Bound states of a network with two attractive vertices and three leads

The wires are AB, CG, CH, DE of length 1; AC, DG, EF, FH of length 2; AD, EH of length 3. Half-infinite leads start at C, F and G. A continuous ψ has the energy ∫ψ′² + Σαψ(vertex)², with α = −3 at E; α = −2 at F; α = 0 at B and H; α = 2 at A, C, D and G. Count the levels λ = −κ² below the continuum, and bound them.

Bounds on λ and κ are rounded outwards (lower ones down, upper ones up), and for the supersolution κ coth κℓ is rounded down and κ/sinh κℓ up. Percentages and factors come from the printed bounds, and are rounded up.

For given vertex values, named after the vertices, the least energy is approached with ψ linear on the wires and nearly constant on the leads:

23A²/6 + B² + 9C²/2 + 23D²/6 − 7E²/6 − F² + 7G²/2 + 11H²/6 − 2AB − AC − 2AD/3 − 2CG − 2CH − 2DE − DG − EF − 2EH/3 − FH
= (B − A)² + (17/6)(A − 3C/17 − 2D/17)² − (F + E/2 + H/2)² − (11/12)(E + 12D/11 + H/11)² + (7/2)(G − 2C/7 − D/7)² + (491/119)(C − 24D/491 − 119H/491)² + (25945/5401)(D + 227H/25945)² + (47951/25945)H².

With two negative squares, there are exactly two negative levels.

Cutting every wire at its midpoint lowers all levels, and forcing ψ = 0 at a vertex's neighbours raises the lowest. Either way, each attractive vertex is left at the centre of a star, whose κ solves one equation.

vertex | cut star | pinned star
E | κ[tanh(κ/2) + tanh(κ) + tanh(3κ/2)] = 3, κ ≤ 1.267 | κ[coth(κ) + coth(2κ) + coth(3κ)] = 3, κ ≥ 0.85
F | κ[1 + 2 tanh(κ)] = 2, κ ≤ 0.843 | κ[1 + 2 coth(2κ)] = 2, κ ≥ 0.583

So −1.61 ≤ λ₁ ≤ −0.722.

For given vertex values, the least energy plus κ²∫ψ² is a quadratic form. Its matrix Q has the diagonal α + κ×(leads) + Σκ coth κℓ and the off-diagonals −κ/sinh κℓ. At κ = 0.96, (κ coth κℓ, κ/sinh κℓ) is (1.289, 0.862) for ℓ = 1; (1.002, 0.288) for ℓ = 2; (0.966, 0.109) for ℓ = 3. Rounded down and applied to (1, 1, 1, 9, 51, 17, 1, 4), Q gives

A: 5.257×1 − 0.862×1 − 0.288×1 − 0.109×9 = 3.126
B: 1.289×1 − 0.862×1 = 0.427
C: 6.540×1 − 0.288×1 − 0.862×(1 + 4) = 1.942
D: 5.257×9 − 0.109×1 − 0.862×51 − 0.288×1 = 2.954
E: 0.257×51 − 0.862×9 − 0.288×17 − 0.109×4 = 0.017
F: 0.964×17 − 0.288×(51 + 4) = 0.548
G: 5.251×1 − 0.862×1 − 0.288×9 = 1.797
H: 3.257×4 − 0.862×1 − 0.109×51 − 0.288×17 = 1.711

Such a positive vector with no negative row (a supersolution) makes Q positive semidefinite, so λ₁ ≥ −0.9216. In general Q has one negative pivot for each level below −κ². Take the pivots from A to H.

At κ = 0.955 they are 5.25, 1.15, 6.51, 5.24, 0.104, 0.147, 4.97, 0.531, and at 0.954 the negative one is H's −0.086, so −0.9121 ≤ λ₁ ≤ −0.9101.
At κ = 0.516 they are 4.32, 0.875, 5.31, 4.30, −0.895, 0.046, 4.02, 0.094, and at 0.515 the negative ones are E's −0.90 and H's −0.026, so −0.2663 ≤ λ₂ ≤ −0.2652.

Against those upper bounds, κ² of the deepest cut stars overstates the binding energies by at most 77% and a factor of 2.7, and the supersolution, with κ set just above the numerical ground state's, overstates the first by at most 1.3%.